Choosing N-representability conditions beyond P, Q and G: 6 electrons in 6 orbitals of [H₂B···H···CH₃]⁻ with H1 1.21 Å from B and 1.78 Å from C

The reacting complex [H₂B···H···CH₃]⁻, with H1 1.21 Å from B and 1.78 Å from C, in a straight line. Bond lengths in Å: B–H4 1.16. We keep 6 electrons in 6 atom-centred combinations of RHF/6-31G orbitals, and freeze the other 12. They are 1 = sp(B→H4), 2 = s(H4), 3 = sp(C), 4 = s(H1), 5 = sp(B→H1), 6 = p(B).

H = Σ h_pq E_pq + ½ Σ (pq|rs)(E_pq E_rs − δ_qr E_ps), where E_pq = a_p†a_q + b_p†b_q, and a and b annihilate up and down electrons. Our bounds are for this finite model, defined by these rounded integrals, with h_pq = h_qp, (pq|rs) = (qp|rs) = (rs|pq) and all others zero. Repulsion integrals under 3 were replaced by their mean field. All energies are in millihartree.
h11 = −1723, h22 = −1563, h33 = −1465, h44 = −1796, h55 = −1787, h66 = −1653, h12 = −389, h13 = 8, h14 = −1, h15 = −123, h23 = −4, h24 = −36, h25 = −31, h34 = −159, h35 = 40, h45 = −391
(11|11) = 615, (11|22) = 455, (11|33) = 187, (11|44) = 339, (11|55) = 505, (11|66) = 482, (22|22) = 844, (22|33) = 152, (22|44) = 239, (22|55) = 335, (22|66) = 338, (33|33) = 612, (33|44) = 374, (33|55) = 225, (33|66) = 192, (44|44) = 905, (44|55) = 460, (44|66) = 340, (55|55) = 609, (55|66) = 479, (66|66) = 481
(12|12) = 12, (14|14) = 7, (15|15) = 54, (16|16) = 58, (25|25) = 8, (26|26) = 4, (34|34) = 9, (45|45) = 12, (46|46) = 3, (56|56) = 60
(11|12) = 9, (11|13) = 3, (11|14) = 15, (11|15) = 21, (11|24) = −3, (11|34) = −5, (11|35) = −4, (11|45) = −11, (22|12) = 6, (22|13) = 3, (22|14) = 13, (22|15) = 20, (22|24) = −3, (22|25) = −34, (22|45) = −9, (33|12) = −4, (33|14) = −14, (33|15) = 8, (33|25) = 6, (33|35) = 15, (44|12) = −11, (44|14) = −37, (44|15) = 18, (44|24) = −6, (44|25) = 16, (44|34) = −20, (44|35) = −7, (44|45) = 11, (55|12) = −14, (55|13) = 3, (55|15) = 20, (55|24) = −3, (55|25) = 19, (55|34) = −12, (55|35) = −9, (55|45) = 11, (66|12) = −5, (66|14) = 6, (66|15) = 12, (66|25) = 9, (66|34) = −5, (66|35) = −5, (66|45) = −3
(12|15) = 5, (12|25) = −3, (14|15) = −4, (15|25) = −5, (15|45) = 4, (16|26) = 3, (16|56) = 30, (26|56) = 3

How cheaply can we bound the energy E of the lowest singlet to within 0.3? The variational 2-RDM (two-electron reduced density matrix) lower bound, or bootstrap, is a semidefinite program. Its unknowns are the one- and two-body moments (expectation values), and it minimizes ⟨H⟩ under conditions that the true state meets. The moments that it finds, the minimizer, need not be those of any state. They can be taken real, and averaged over spin rotations and the changes of orbitals' signs that leave H unchanged. We start with the sum rules ⟨N⟩ = 6, ⟨E_pq N⟩ = 6⟨E_pq⟩ and ⟨S²⟩ = 0, and with ⟨O†O⟩ ≥ 0 for every O that removes two electrons (the P condition), adds two (Q) or moves one (G). At each step we try further conditions, going on to larger ones, up to a limit, if none gains much. We shortlist them by their results, and from that list keep the cheapest that meets the target, or else the cheapest that gains at least three quarters as much as the best.

For orbital 1, say, α1 = a1†a1, β1 = b1†b1, α1′ = 1 − α1, n1 = E11, q1 = n1 − 1, S1 is its spin, and s1 and d1 project on single and double occupation. A configuration lists the number of electrons in each orbital. The upper bound comes from a trial state, here the lowest singlet eigenvector, at −6472.687. Its main configurations, with their weights rounded down, are 112110 27.6%, 112020 16.6%, 022110 10.9%, 202110 8.9%, 022020 6.9%, 112200 5.6%. Numbers are computed in floating point unless they are called proved. Proved bounds are rounded outwards. Unproved energies and gains can be off by 1 in their last digit, as we round them so that they add up. Working uses the printed numbers, an expectation value given without working uses the unrounded moments, and a 0 may be a small number rounded.

Step 1. P, Q and G give −6477.440, which leaves a gap of 4.753. We show a few of the moments, rounded, in units of 10⁻⁵. We mostly pick ones that differ a lot from the trial state's, or that a test below depends on.
moment | meaning | trial state | minimizer
d6 | p(B) doubly occupied | 622 | 1256
n6 | electrons in p(B) | 1245 | 4171
s2 | s(H4) singly occupied | 57957 | 58729
q1n6 | excess electrons in sp(B→H4) times electrons in p(B) | −332 | −865
S1·S2 | spin correlation of sp(B→H4) and s(H4) | −43256 | −43869
S3·S6 | spin correlation of sp(C) and p(B) | 0 | −1349
E43 | an electron from sp(C) to s(H1) | 38780 | 39345
Against the trial state, the minimizer changes the terms of H that move no electrons by −6.08. Among the others, it saves most on moving an electron from sp(C) to s(H1) (−1.82), then a pair from sp(B→H1) to p(B) (−1.05), then two electrons from sp(B→H4) and sp(B→H1) to p(B) (−1.01).

Erdahl's T1 condition is ⟨O†O + OO†⟩ ≥ 0 for any sum O of products of three annihilators. The three-body terms cancel. T2 is like T1, but for products of a creator followed by two annihilators. The negative eigenvalues of the whole T1 matrix, over spin orbitals, add up to −11846 in those units, with most weight on products of the orbitals 126 (12%), 345 (10%), 124 (4%) and 456 (4%). Those of T2 add up to −47376, led by 6†45 (3%), 4†56 (3%), 5†12 (3%) and 6†36 (2%).

To find the numbered tests, we scan thousands of simple inequalities at the minimizer, and pick a few that it breaks, favouring short ones with a large estimated gain.

(1) This tests the amplitude for moving an electron from sp(B→H4) to s(H1) with the T1 operators u = a1a2a6 and v = a2a4a6, writing (u,v) for ⟨u†v + vu†⟩.
(u,u) = ⟨α1α2α6 + α1′α2′α6′⟩ = ⟨1 − α1 − α2 − α6 + α1α2 + α1α6 + α2α6⟩ = 100000 − 47347 − 52657 − 2086 + 123 + 887 + 967 = −113, which is already impossible
(v,v) = ⟨α2α4α6 + α2′α4′α6′⟩ = ⟨1 − α2 − α4 − α6 + α2α4 + α2α6 + α4α6⟩ = 100000 − 52657 − 43157 − 2086 + 22943 + 967 + 1078 = 27088
(u,v) = ⟨a4†a1 − a4†a1α2 − a4†a1α6⟩ = 544 − (−537) − (−223) = 1304
For O = 20u − v, (O,O) = 400(−113) + 27088 − 40(1304) = −70272, which is impossible. The trial state gives 4667.

(2) This tests the amplitude for moving an electron from sp(C) to s(H1) with the T2 operators u = b6†a3a6, v = b6†a4a6 and w = b6†a5a6.
(u,u) = ⟨α3α6β6′ + α3′α6′β6⟩ = ⟨α6 − α3′α6 + α3′β6 − α6β6⟩ = 2086 − 1355 + 456 − 1256 = −69, which is already impossible
(v,v) = ⟨α4α6β6′ + α4′α6′β6⟩ = ⟨β6 + α4α6 − α4β6 − α6β6⟩ = 2086 + 1078 − 1122 − 1256 = 786
(w,w) = ⟨α5α6β6′ + α5′α6′β6⟩ = ⟨β6 + α5α6 − α5β6 − α6β6⟩ = 2086 + 510 − 427 − 1256 = 913
(u,v) = ⟨a4†a3α6 − a4†a3β6⟩ = 609 − 379 = 230
(u,w) = ⟨a5†a3α6 − a5†a3β6⟩ = 434 − 207 = 227
(v,w) = ⟨a5†a4α6 − a5†a4β6⟩ = 293 − 372 = −79
For O = 4u − v − w, (O,O) = 16(−69) + 786 + 913 − 8(230) − 8(227) + 2(−79) = −3219, which is impossible. The trial state gives 0.

(3) X = α1 + β1 + α2 + β2 + β6 − 2 takes integer values, so X(X − 1) ≥ 0.
⟨½X(X − 1)⟩ = ⟨3 − 2 α1 − 2 β1 − 2 α2 − 2 β2 − 2 β6 + α1β1 + α1α2 + β1α2 + α1β2 + β1β2 + α1β6 + β1β6 + α2β2 + α2β6 + β2β6⟩ = 300000 − 2(47347) − 2(47347) − 2(52657) − 2(52657) − 2(2086) + 18024 + 123 + 29369 + 29369 + 123 + 766 + 887 + 23292 + 1056 + 967 = −212, which is impossible. The trial state gives 201.

Braces limit O to some orbitals. Three sets in braces give the orbitals for each of O's three factors. Doublet or quartet limits O to that spin. We can ask that a few orbitals have a positive reduced density matrix, with only the electron numbers and spins that the other orbitals can complete. Its higher moments are new unknowns, shared with any other condition on those orbitals.
A condition's cost is its number of Lagrange multipliers: one for an equation or inequality, and r(r + 1)/2 for each spin block with r rows, which makes 2034 for P, Q and G. Its least eigenvalue is that of its matrix at the current minimizer, in the moments' units, with a row for each distinct product of operators. Its gain is the rise in the bound when we add it and solve again. A density matrix has a row for each allowed state. Higher moments are chosen to make the least eigenvalue as large as possible, even where kept conditions share them.
To search for good orbitals for a type of condition, we estimate the gains of many choices, solve with up to three of the most promising, and list the best. Other candidates may just take the orbitals of a numbered test. In all we solve with 22 conditions, and list 12.
condition | cost | least eigenvalue | gain
(1) alone | 1 | – | 0.348
(2) alone | 1 | – | 0.166
(1) with any coefficients | 3 | −176 | 0.349
(2) with any coefficients | 6 | −181 | 0.170
quartet T2 on {3,4,5} | 45 | −185 | 0.170
T1 on {2,6}{2,6}{1,4,6} | 58 | −233 | 0.751
(3) for every choice of orbitals | 60 | – | 0.139
quartet T2 on {1,2,4,5}†{1,5}{2,5} | 78 | −184 | 0.363
density matrix of {3,4,5} | 105 | −35 | 0.890
density matrix of {1,2,6} | 105 | −14 | 0.482
T1 on {1,3,4,5} | 220 | −252 | 0.962
density matrices of all pairs | 225 | −18 | 0.022
We keep T1 on {2,6}{2,6}{1,4,6}, and the gap falls to 4.002.

Step 2. The unit is now 10⁻⁴.
moment | meaning | trial state | minimizer
n6 | electrons in p(B) | 124 | 433
q5n6 | excess electrons in sp(B→H1) times electrons in p(B) | −91 | −214
S3·S6 | spin correlation of sp(C) and p(B) | 0 | −163
S4·S5 | spin correlation of s(H1) and sp(B→H1) | −3574 | −3600
E43 | an electron from sp(C) to s(H1) | 3878 | 3922

The negative eigenvalues of T1 add up to −1051, led by 456 (7%), 125 (6%), 126 (5%) and 245 (5%). Those of T2 add up to −4585, led by 6†12 (3%), 6†45 (2%), 5†36 (2%) and 5†45 (2%).

(4) This tests the amplitude for moving a pair from s(H1) to sp(B→H1) with the T1 operators u = a4a5b6, v = a5b5a6 and w = a4b4a6.
(u,u) = ⟨α4α5β6 + α4′α5′β6′⟩ = ⟨1 − α4 − α5 − β6 + α4α5 + α4β6 + α5β6⟩ = 2
(v,v) = ⟨α5β5α6 + α5′β5′α6′⟩ = ⟨1 − α5 − β5 − α6 + α5β5 + α5α6 + β5α6⟩ = 962
(w,w) = ⟨α4β4α6 + α4′β4′α6′⟩ = ⟨1 − α4 − β4 − α6 + α4β4 + α4α6 + β4α6⟩ = 2842
(u,v) = ⟨a6†b5†b6a4⟩ = 12
(u,w) = ⟨−a5†b6†b4a6⟩ = −12
(v,w) = ⟨a5†b5†b4a4⟩ = 1645
For O = 8u − 5v + 3w, (O,O) = 64(2) + 25(962) + 9(2842) − 80(12) + 48(−12) − 30(1645) = −1130, which is impossible. The trial state gives 367.

(5) This tests the amplitude for moving two electrons from sp(C) and sp(B→H1) to s(H1) with the T2 operators u = b5†a4a5, v = b4†a3a5 and w = b4†a2a5.
(u,u) = ⟨α4α5β5′ + α4′α5′β5⟩ = ⟨β5 + α4α5 − α4β5 − α5β5⟩ = 6290 + 660 − 3060 − 3649 = 241
(v,v) = ⟨α3β4′α5 + α3′β4α5′⟩ = ⟨α5 + α3′β4 − α3′α5 − β4α5⟩ = 6290 + 330 − 713 − 3060 = 2847
(w,w) = ⟨α2β4′α5 + α2′β4α5′⟩ = ⟨β4 − α2β4 + α2α5 − β4α5⟩ = 4318 − 2232 + 3293 − 3060 = 2319
(u,v) = ⟨−a4†b4†b5a3⟩ = −842
(u,w) = ⟨−a2†b5†b4a4⟩ = −109
(v,w) = ⟨−a2†a3β4 + a2†a3α5⟩ = −61 + 85 = 24
For O = 20u + 6v + w, (O,O) = 400(241) + 36(2847) + 2319 + 240(−842) + 40(−109) + 12(24) = −4941, which is impossible. The trial state gives 1931.

We solve with 25 conditions, and list 12. From a long list like this one we also drop some at random, but never the best of all.
condition | cost | least eigenvalue | gain
(5) with any coefficients | 6 | −12 | 0.191
density matrix of {1,2} | 15 | 1.5 | 0.000
T1 on {4,5,6} | 37 | −18 | 0.084
quartet T2 on {3,4,5} | 45 | −23 | 0.289
T2 on {4,5}†{5}{2,3,4} | 99 | −14 | 0.255
density matrix of {3,4,5} | 105 | −4.0 | 0.989
density matrix of {4,5,6} | 105 | −3.0 | 0.441
quartet T1 | 210 | −17 | 0.324
T1 on {3,4,5,6} | 220 | −29 | 0.632
T1 on {1,3,4,5} | 220 | −18 | 0.505
quartet T2 on {1,3,4,5,6}†{3,5,6}{4,5,6} | 465 | −31 | 0.981
T2 on {2,3,4,5}†{4,5}{3,4,5} | 606 | −36 | 0.659
The last addition has raised the gain of quartet T2 on {3,4,5} from 0.170 to 0.289. We keep the density matrix of {3,4,5}, and the gap falls to 3.013.

Step 3. The unit is now 10⁻⁵.
moment | meaning | trial state | minimizer
n6 | electrons in p(B) | 1245 | 2435
q5n6 | excess electrons in sp(B→H1) times electrons in p(B) | −908 | −1597
S3·S6 | spin correlation of sp(C) and p(B) | 0 | −454
S4·S5 | spin correlation of s(H1) and sp(B→H1) | −35737 | −35812
E61E65 | electrons from sp(B→H4) to p(B) and from sp(B→H1) to p(B) | −2362 | −4184

The negative eigenvalues of T1 add up to −6312, led by 456 (9%), 126 (7%), 125 (7%) and 123 (7%). Those of T2 add up to −26586, led by 6†12 (4%), 4†12 (3%), 5†12 (2%) and 1†45 (2%).

(6) X = α4 + α5 + α6 − 1 takes integer values, so X(X − 1) ≥ 0.
⟨½X(X − 1)⟩ = ⟨1 − α4 − α5 − α6 + α4α5 + α4α6 + α5α6⟩ = 100000 − 42995 − 63116 − 1218 + 6615 + 466 + 215 = −33, which is impossible. The trial state gives 32. Mixing in 33/65 ≈ 51% of the trial state would repair it, so alone it can close at most that much of the gap.

We solve with 14 conditions, and list 8.
condition | cost | least eigenvalue | gain
(6) alone | 1 | – | 0.010
T1 on {4,5,6} | 37 | −60 | 0.020
quartet T2 on {1,2,3} | 45 | −42 | 0.023
density matrix of {1,2,5} | 105 | −7.5 | 0.222
density matrix of {4,5,6} | 105 | −8.3 | 0.069
quartet T1 | 210 | −103 | 0.245
quartet T2 on {1,3,4,5,6}†{3,5,6}{4,5,6} | 465 | −63 | 0.245
quartet T2 on {1,2,3,4,5}†{1,4,5}{2,4,5} | 465 | −217 | 1.015
We keep quartet T2 on {1,2,3,4,5}†{1,4,5}{2,4,5}, and the gap falls to 1.998.

Step 4. The unit is now 10⁻⁴.
moment | meaning | trial state | minimizer
n6 | electrons in p(B) | 124 | 253
s1 | sp(B→H4) singly occupied | 5790 | 5817
s2 | s(H4) singly occupied | 5796 | 5822
S3·S6 | spin correlation of sp(C) and p(B) | 0 | −41
E43 | an electron from sp(C) to s(H1) | 3878 | 3896
Against the trial state, the minimizer changes the terms of H that move no electrons by −2.34. Among the others, it saves most on moving an electron from sp(C) to s(H1) (−0.59), then two electrons from sp(B→H4) and sp(B→H1) to p(B) (−0.57), then an electron from s(H4) to s(H1) (−0.48).

The negative eigenvalues of T1 add up to −408, led by 125 (10%), 366 (7%), 456 (6%) and 126 (6%). Those of T2 add up to −1705, led by 6†12 (5%), 6†45 (3%), 5†12 (2%) and 5†36 (2%).

(7) This tests the amplitude for moving an electron from sp(C) to s(H4) with the T1 operators u = a1a2b2, v = a1b1a2, w = a1b2a3 and x = a1a6b6.
(u,u) = ⟨α1α2β2 + α1′α2′β2′⟩ = ⟨1 − α1 − α2 − β2 + α1α2 + α1β2 + α2β2⟩ = 15
(v,v) = ⟨α1β1α2 + α1′β1′α2′⟩ = ⟨1 − α1 − β1 − α2 + α1β1 + α1α2 + β1α2⟩ = 18
(w,w) = ⟨α1β2α3 + α1′β2′α3′⟩ = ⟨α3′ + α1β2 − α1α3′ − β2α3′⟩ = 2877
(x,x) = ⟨α1α6β6 + α1′α6′β6′⟩ = ⟨1 − α1 − α6 − β6 + α1α6 + α1β6 + α6β6⟩ = 5207
(u,v) = ⟨b2†b1 − b2†b1α1 − b2†b1α2⟩ = 1
(u,w) = ⟨a2†a3 − a2†a3α1 − a2†a3β2⟩ = −153
(u,x) = ⟨a6†b6†b2a2⟩ = −125
(v,w) = ⟨a2†b1†b2a3⟩ = 116
(v,x) = ⟨−a6†b6†b1a2⟩ = 144
(w,x) = ⟨−a6†b6†b2a3⟩ = −62
For O = 20u − 16v + 2w + x, (O,O) = 400(15) + 256(18) + 4(2877) + 5207 − 640(1) + 80(−153) + 40(−125) − 64(116) − 32(144) + 4(−62) = −2837, which is impossible. The trial state gives 2087.

A triangle inequality says that the probabilities of an occupation pattern on three spin orbitals and of its opposite have a nonnegative sum.
We solve with 25 conditions, and list 11.
condition | cost | least eigenvalue | gain
density matrix of {1,2,3} | 105 | −0.50 | 0.072
quartet T2 on {4,5,6}†{3,5,6}{4,5,6} | 171 | −2.6 | 0.006
T1 on {1,2,3,6} | 220 | −5.9 | 0.147
T1 on {1,2,3,5} | 220 | −8.5 | 0.116
quartet T2 on {1,3,4,5} | 300 | −8.8 | 0.341
density matrices of {1,2,3}, {1,2,4}, {1,2,5} and {1,2,6} | 420 | −0.52 | 0.386
all triangle inequalities | 440 | −0.21 | 0.000
T1 on {2,4}{1,4,5}{1,2,3,5} | 480 | −13 | 0.376
T1 on {1,2,3,4,5} | 875 | −22 | 0.761
quartet T2 on {1,3,4,5,6} | 1275 | −18 | 0.714
T2 on {1,3,4,5}†{1,2}{1,2,3,5} | 1386 | −10 | 0.218
We keep T1 on {1,2,3,4,5}, and the gap falls to 1.237.

Step 5.
moment | meaning | trial state | minimizer
d6 | p(B) doubly occupied | 62 | 80
n6 | electrons in p(B) | 124 | 203
S3·S6 | spin correlation of sp(C) and p(B) | 0 | −31
E61² | a pair from sp(B→H4) to p(B) | −224 | −267
E61E65 | electrons from sp(B→H4) to p(B) and from sp(B→H1) to p(B) | −236 | −325

The negative eigenvalues of T1 add up to −132, led by 366 (12%), 456 (10%), 125 (7%) and 356 (6%). Those of T2 add up to −868, led by 6†12 (5%), 6†45 (3%), 5†36 (3%) and 5†45 (3%).

(8) This tests the amplitude for moving an electron from sp(C) to s(H1) with the T2 operators u = b6†a3a6, v = b6†a4a6, w = b6†a5a6 and x = b6†a1a6.
(u,u) = ⟨α3α6β6′ + α3′α6′β6⟩ = ⟨α6 − α3′α6 + α3′β6 − α6β6⟩ = 1
(v,v) = ⟨α4α6β6′ + α4′α6′β6⟩ = ⟨β6 + α4α6 − α4β6 − α6β6⟩ = 21
(w,w) = ⟨α5α6β6′ + α5′α6′β6⟩ = ⟨β6 + α5α6 − α5β6 − α6β6⟩ = 23
(x,x) = ⟨α1α6β6′ + α1′α6′β6⟩ = ⟨β6 + α1α6 − α1β6 − α6β6⟩ = 26
(u,v) = ⟨a4†a3α6 − a4†a3β6⟩ = 7
(u,w) = ⟨a5†a3α6 − a5†a3β6⟩ = 7
(u,x) = ⟨a1†a3α6 − a1†a3β6⟩ = −4
(v,w) = ⟨a5†a4α6 − a5†a4β6⟩ = −4
(v,x) = ⟨a4†a1α6 − a4†a1β6⟩ = 0
(w,x) = ⟨a5†a1α6 − a5†a1β6⟩ = 8
For O = 6u − 2v − 2w + x, (O,O) = 36(1) + 4(21) + 4(23) + 26 − 24(7) − 24(7) + 12(−4) + 8(−4) − 4(0) − 4(8) = −210, which is impossible. The trial state gives 0.

We solve with 15 conditions, and list 8.
condition | cost | least eigenvalue | gain
T2 on {6}†{6}{1,3,4,5} | 46 | −4.5 | 0.017
all triangle inequalities | 440 | 1.3 | 0.000
quartet T2 on {3,4,5}†{1,4,5,6}{3,4,5,6} | 465 | −4.9 | 0.156
density matrix of {1,3,4,5} | 860 | −0.24 | 0.707
T1 on {1,3,4,5,6} | 875 | −9.0 | 0.232
quartet T2 on {1,2,3,4,5} | 1275 | −7.3 | 0.538
quartet T2 on {1,3,4,5,6} | 1275 | −10 | 0.307
T1 on {1,4,5}{2,4,6}{1,2,3,5,6} | 1602 | −11 | 0.336
We keep the density matrix of {1,3,4,5}, and the gap falls to 0.530.

Step 6. The unit is now 10⁻⁵.
moment | meaning | trial state | minimizer
d6 | p(B) doubly occupied | 622 | 699
n6 | electrons in p(B) | 1245 | 1495
S1·S6 | spin correlation of sp(B→H4) and p(B) | 0 | 38
S3·S6 | spin correlation of sp(C) and p(B) | 0 | −55
E61E65 | electrons from sp(B→H4) to p(B) and from sp(B→H1) to p(B) | −2362 | −3038

The negative eigenvalues of T1 add up to −755, led by 125 (12%), 126 (9%), 122 (9%) and 366 (7%). Those of T2 add up to −5767, led by 6†12 (7%), 1†12 (4%), 2†12 (4%) and 6†66 (3%).

(9) The spin of sp(B→H4) can couple to p(B) only while that holds one electron, and S1·S6 is −¾ in a singlet and ¼ in a triplet. So S1·S6 ≤ ¼ s6.
⟨¼ s6 − S1·S6⟩ = ¼(96) − 38 = −14, which is impossible. The trial state gives 0.

T2′ extends T2 by letting each of its two squares add its own single annihilators, on any of the same orbitals, to O.
We solve with 22 conditions, and list 10.
condition | cost | least eigenvalue | gain
(9) alone | 1 | – | 0.002
density matrix of {1,6} | 15 | −6.9 | 0.002
density matrix of {1,5,6} | 105 | −6.8 | 0.044
T1 on {1,2,3,6} | 220 | −26 | 0.028
quartet T2 on {1,2,4,5,6}†{1,3,5,6}{2,3,5,6} | 1275 | −65 | 0.116
quartet T2 on {1,2,3,4,5} | 1275 | −38 | 0.172
T2 on {1,2,5,6}†{2,6}{1,3,5} | 1476 | −57 | 0.069
all of T1 | 2695 | −128 | 0.310
T2′ on {1,2,5,6} | 2928 | −145 | 0.146
T2 on {2,5,6}†{2,3,6}{1,4,5,6} | 2976 | −61 | 0.095
We keep all of T1, and the gap falls to 0.220.

These six additions cost 5058, and meet the target. Leaving out each addition in turn would lose 0.000, 0.000, 0.142, 0.000, 0.329 and 0.310. So T1 on {1,2,3,4,5}, the costliest that the target can spare, could now be dropped, which would save 875 and leave a gap of 0.220. For comparison, P, Q and G would leave 0.796 with all of T1 at a cost of 2695, or 0.016 with all of T2′ at a cost of 30201.

For the conditions that we kept, the Lagrange multipliers write H as a constant plus terms with nonnegative expectation values (a sum-of-squares certificate, too long to print). Rounding them and the trial state, checking in exact arithmetic and rounding the result outwards proves −6472.908 ≤ E ≤ −6472.687.
Evaluating the certificate in the trial state shows where the remaining gap is, rounded so as to add up: 0.009 in P, 0.044 in Q, 0.037 in G, 0.001 in the density matrix of {3,4,5}, 0.033 in quartet T2 on {1,2,3,4,5}†{1,4,5}{2,4,5}, 0.001 in T1 on {1,2,3,4,5}, 0.012 in the density matrix of {1,3,4,5} and 0.083 in all of T1. The other condition has under 0.001.